Ising model on the hexagonal lattice of chains, with J₁, J₂, J₃, J₄ and J₆′

The infinite hexagonal lattice of chains consists of the integer points (x, y, z), with metric R² = 3x² + 3xy + 3y² + 2z². Each site has a spin σ = ±1, and H = Σ J σᵢσⱼ, counting each pair once, with couplings labelled by symmetry class.

class | R² | example | pairs per site
1 | 2 | (0,0,0) to (0,0,1) | 1
2 | 3 | (0,0,0) to (1,0,0) | 3
3 | 5 | (0,0,0) to (1,0,1) | 6
4 | 8 | (0,0,0) to (0,0,2) | 1
6′ | 11 | (0,0,0) to (1,1,1), Δz = ±1 | 6

Bound the ground-state energy per site, E₀, for (J₁, J₂, J₃, J₄, J₆′) = (6, −5, 1, 6, −2), (10, 9, 7, 5, −1), (6, 2, −3, 2, 1), (−4, 2, 1, 1, −1) and (4, 2, 2, −1, −1).

With spatial averages C = ⟨σᵢσⱼ⟩, the energy per site is E = J₁C₁ + 3J₂C₂ + 6J₃C₃ + J₄C₄ + 6J₆′C₆′. An inequality that holds in every state of a small cluster can be averaged over all the cluster's symmetry images. That makes it a linear constraint on these moments in any configuration, periodic or not. Below, a, b, c, … are the values on a cluster's sites, in order, and brackets give the classes of their pairs. Each step adds a constraint that the last optimum violates, and minimizes E again. The steps were picked from a wider search, with the final certificate known.

For (6, −5, 1, 6, −2), E = 6C₁ − 15C₂ + 6C₃ + 6C₄ − 12C₆′. Term by term, E ≥ −45 at the moments (C₁, C₂, C₃, C₄, C₆′) = (−1, 1, −1, −1, 1).
On the triangle a (0,0,0), b (1,0,0), c (1,1,1) [ab in class 2; bc in 3; ac in 6′], ⟨(b+c−a)²⟩ = 3 − 2C₂ + 2C₃ − 2C₆′ ≥ 1, as the sum is odd, so L₁ = 1 − C₂ + C₃ − C₆′ ≥ 0. It was −2 at the last optimum; now linear programming gives E ≥ −33 at (−1, 1, 1, −1, 1).
On the right triangle a (0,0,0), b (1,0,0), c (0,0,1) [ac in 1; ab in 2; bc in 3], (a−b+c)² ≥ 1 gives L₂ = 1 + C₁ − C₂ − C₃ ≥ 0. It was −2; now E ≥ −24 at (−1, 0, 0, −1, 1).
On (0,0,0), (1,1,1), (0,0,2) [ac in 4; ab, bc in 6′], (a−b+c)² ≥ 1 gives L₃ = 1 + C₄ − 2C₆′ ≥ 0. It was −2; now E ≥ −45/2 at (−1, 1/2, −1/2, −1, 0).
On (0,0,0), (1,0,1), (0,0,2) [ab, bc in 3; ac in 4], (a+b+c)² ≥ 1 gives L₄ = 1 + 2C₃ + C₄ ≥ 0. It was −1; now E ≥ −21 at (0, 1, 0, −1, 0).
The certificate is E + 21 = 9L₁ + 6L₂ + (3/2)L₃ + (3/2)L₄ + 3(1 + C₄), in which no term is negative. From above, a search of periodic cells suggests σ = −1 only where z ≡ 0, 1 mod 4 (4-site cell). Per cell 2 of 4, 0 of 12, 12 of 24, 4 of 4 and 12 of 24 pairs are antiparallel, which matches the optimum, so E₀ = −21.
Relative to the ordering energy (a uniformly random configuration’s energy minus this one’s), 21, the gap went 114%, 57%, 14%, 7.1%, 0, and dropping one constraint reopens it to 57% (L₁), 29% (L₂), 14% (L₃) or 7.1% (L₄). For general couplings the multipliers are −J₁ − 3J₂ on L₁, J₁ on L₂, (J₁ + 3J₂ − 6J₆′)/2 on L₃, (2J₁ + 3J₂ + 6J₃)/2 on L₄ and (2J₄ + 6J₆′ − 3J₁ − 6J₂ − 6J₃)/2 on (1 + C₄). Varying J₃ alone, the proof holds for 1/2 ≤ J₃ ≤ 2.

For (10, 9, 7, 5, −1), E = 10C₁ + 27C₂ + 42C₃ + 5C₄ − 6C₆′. With L₁ to L₄, E ≥ −80 at (−1, −1, −1, 1, 1).
On (0,0,0), (0,1,0), (1,0,1) [ab in 2; ac, bc in 3], (a+b+c)² ≥ 1 gives L₅ = 1 + C₂ + 2C₃ ≥ 0. It was −2; now E ≥ −42 at (−1, −1, 0, −1, 0).
On the sites of L₂, (a+b+c)² ≥ 1 gives L₆ = 1 + C₁ + C₂ + C₃ ≥ 0. It was −1; now E ≥ −32 at (0, −1, 0, −1, 0).
On (0,0,0), (1,0,0), (0,1,0) [all pairs in class 2], (a+b+c)² ≥ 1 gives L₇ = 1 + 3C₂ ≥ 0. It was −2; now E ≥ −30 at (−1/3, −1/3, −1/3, −1/3, 1/3).
On a (0,0,0), b (1,0,0), c (0,1,0), d (0,0,1), e (1,0,1) [ad, be in 1; ab, ac, bc, de in 2; ae, bd, cd, ce in 3], ⟨(a+b+c+d+e)²⟩ = 5 + 4C₁ + 8C₂ + 8C₃ ≥ 1, so L₈ = 1 + C₁ + 2C₂ + 2C₃ ≥ 0. It was −2/3; now E ≥ −24 at (0, 0, −1/2, 0, 1/2).
On a (0,0,−1), b (1,0,0), c (0,1,0), d (1,1,0), e (0,0,1) [bc, bd, cd in 2; ab, ac, be, ce in 3; ae in 4; ad, de in 6′], ⟨(a+b+c−d+e)²⟩ = 5 − 2C₂ + 8C₃ + 2C₄ − 4C₆′ ≥ 1, so L₉ = 2 − C₂ + 4C₃ + C₄ − 2C₆′ ≥ 0. It was −1; now E ≥ −70/3 at (1/3, −1/3, −1/3, −1/3, 1/3).
The certificate is E + 70/3 = 2L₄ + 3L₅ + (7/3)L₇ + 10L₈ + 3L₉. Take σ = −1 only where 2x − 2y − z ≡ 0, 1, 2 mod 6 (6-site cell). Per cell 2 of 6, 12 of 18, 24 of 36, 4 of 6 and 12 of 36 pairs are antiparallel, which matches the optimum, so E₀ = −70/3.
Relative to the ordering energy, 70/3, the gap went 243%, 80%, 37%, 29%, 2.9%, 0, and dropping one constraint reopens it to 5.7% (L₄), 8.6% (L₅), 29% (L₈) or 2.9% (L₉). Dropping just L₇ costs nothing. As C₃ = −1/3 + (1/2)L₅ − (1/6)L₇, any configuration within ε of E₀ has −1/3 − (1/14)ε ≤ C₃ ≤ −1/3 + (1/6)ε.

For (6, 2, −3, 2, 1), E = 6C₁ + 6C₂ − 18C₃ + 2C₄ + 6C₆′. With L₁ to L₉, E ≥ −30 at (−1/3, −1/3, 1, −1, −1).
On the sites of L₅, (a+b−c)² ≥ 1 gives L₁₀ = 1 + C₂ − 2C₃ ≥ 0. It was −4/3; now E ≥ −22 at (−1, −1/3, 1/3, −1, −1).
On (0,0,0), (0,0,1), (0,0,2) [ab, bc in 1; ac in 4], (a+b+c)² ≥ 1 gives L₁₁ = 1 + 2C₁ + C₄ ≥ 0. It was −2; now E ≥ −18 at (−1, −1/3, 1/3, 1, −1).
The certificate is E + 18 = 2L₂ + 8L₁₀ + 2L₁₁ + 6(1 + C₆′). Take σ = −1 only where 2x − 2y + 3z ≡ 0, 1, 2 mod 6 (6-site cell). Per cell 6 of 6, 12 of 18, 12 of 36, 0 of 6 and 36 of 36 pairs are antiparallel, which matches the optimum, so E₀ = −18.
Relative to the ordering energy, 18, the gap went 67%, 22%, 0, and dropping one constraint reopens it to 22% (L₂), 59% (L₁₀) or 22% (L₁₁). The simpler choice of σ = −1 only where x − y − z ≡ 0 mod 3 (3-site cell) has moments (−1/3, −1/3, 1/3, −1/3, −1/3), so the certificate's nonzero terms are L₂ = 2/3 and 1 + C₆′ = 2/3, and it lies 2·(2/3) + 6·(2/3) = 16/3 above the lower bound.

For (−4, 2, 1, 1, −1), E = −4C₁ + 6C₂ + 6C₃ + C₄ − 6C₆′. With L₁ to L₁₁, E ≥ −13 at (1, −1/3, −1/3, 1, 1).
The certificate is E + 13 = L₃ + 3L₅ + L₇ + 4(1 − C₁) + 4(1 − C₆′). Take σ = −1 only where x − y ≡ 0 mod 3 (3-site cell). Per cell 0 of 3, 6 of 9, 12 of 18, 0 of 3 and 0 of 18 pairs are antiparallel, which matches the optimum, so E₀ = −13.
Relative to the ordering energy, 13, dropping one constraint reopens the gap to 15% (L₇). Dropping just L₃ or L₅ costs nothing. For general couplings the multipliers are J₄ on L₃, 3J₃ on L₅, J₂ − J₃ on L₇, −J₁ on (1 − C₁) and −2J₄ − 6J₆′ on (1 − C₆′). Varying J₂ alone, the proof holds for J₂ ≥ 1.

For (4, 2, 2, −1, −1), E = 4C₁ + 6C₂ + 12C₃ − C₄ − 6C₆′. With L₁ to L₁₁, E ≥ −35/3 at (1/3, −1/3, −1/3, 1, 1).
On the tetrahedron a (0,0,1), b (0,0,0), c (2,−1,1), d (1,1,0) [ab in 1; bc, cd, da in 6′], one of a ≠ b, b = c, c = d, d = a must fail. Their failure rates obey (1 + C₁)/2 + 3(1 − C₆′)/2 ≥ 1, or L₁₂ = 2 + C₁ − 3C₆′ ≥ 0. It was −2/3; now E ≥ −75/7 at (1/7, −1/7, −3/7, 1, 5/7).
On a (1,−1,0), b (0,0,0), c (1,0,0), d (0,1,0), e (1,0,1), f (2,0,1), g (0,1,1), k (1,1,1), add these lines, whose means follow the arrows:
  2dg → 2C₁
  bc + bd + ek + gk − 2(ac + ef) → 0, in class 2
  2(ae + cf + cg + de) + be + bg + ck + dk → 12C₃
  −2(af + ag + df) → −6C₆′
Over 2⁸ states the least sum is −8, so L₁₃ = 4 + C₁ + 6C₃ − 3C₆′ ≥ 0. It was −4/7; now E ≥ −31/3 at (1/3, −1/3, −1/3, 1, 7/9).
The certificate is E + 31/3 = 2L₅ + 2L₈ + (4/3)L₁₂ + (2/3)L₁₃ + (1 − C₄). Take σ = −1 only where x − y + 3z ≡ 0, 1, 4 mod 6 (6-site cell). Per cell 2 of 6, 12 of 18, 24 of 36, 0 of 6 and 4 of 36 pairs are antiparallel, which matches the optimum, so E₀ = −31/3.
Relative to the ordering energy, 31/3, the gap went 13%, 3.7%, 0, and dropping one constraint reopens it to 13% (L₈), 6.5% (L₁₂) or 3.7% (L₁₃). Dropping just L₅ costs nothing. The simpler choice of σ = −1 only where y + 2z ≡ 0, 1 mod 4 (4-site cell) has moments (−1, 1/3, −1/3, 1, 1/3), so the certificate's nonzero term is L₅ = 2/3, and it lies 2·(2/3) = 4/3 above the lower bound.

The searches whose results were kept took 0.1 s, with candidate clusters and inequalities already listed.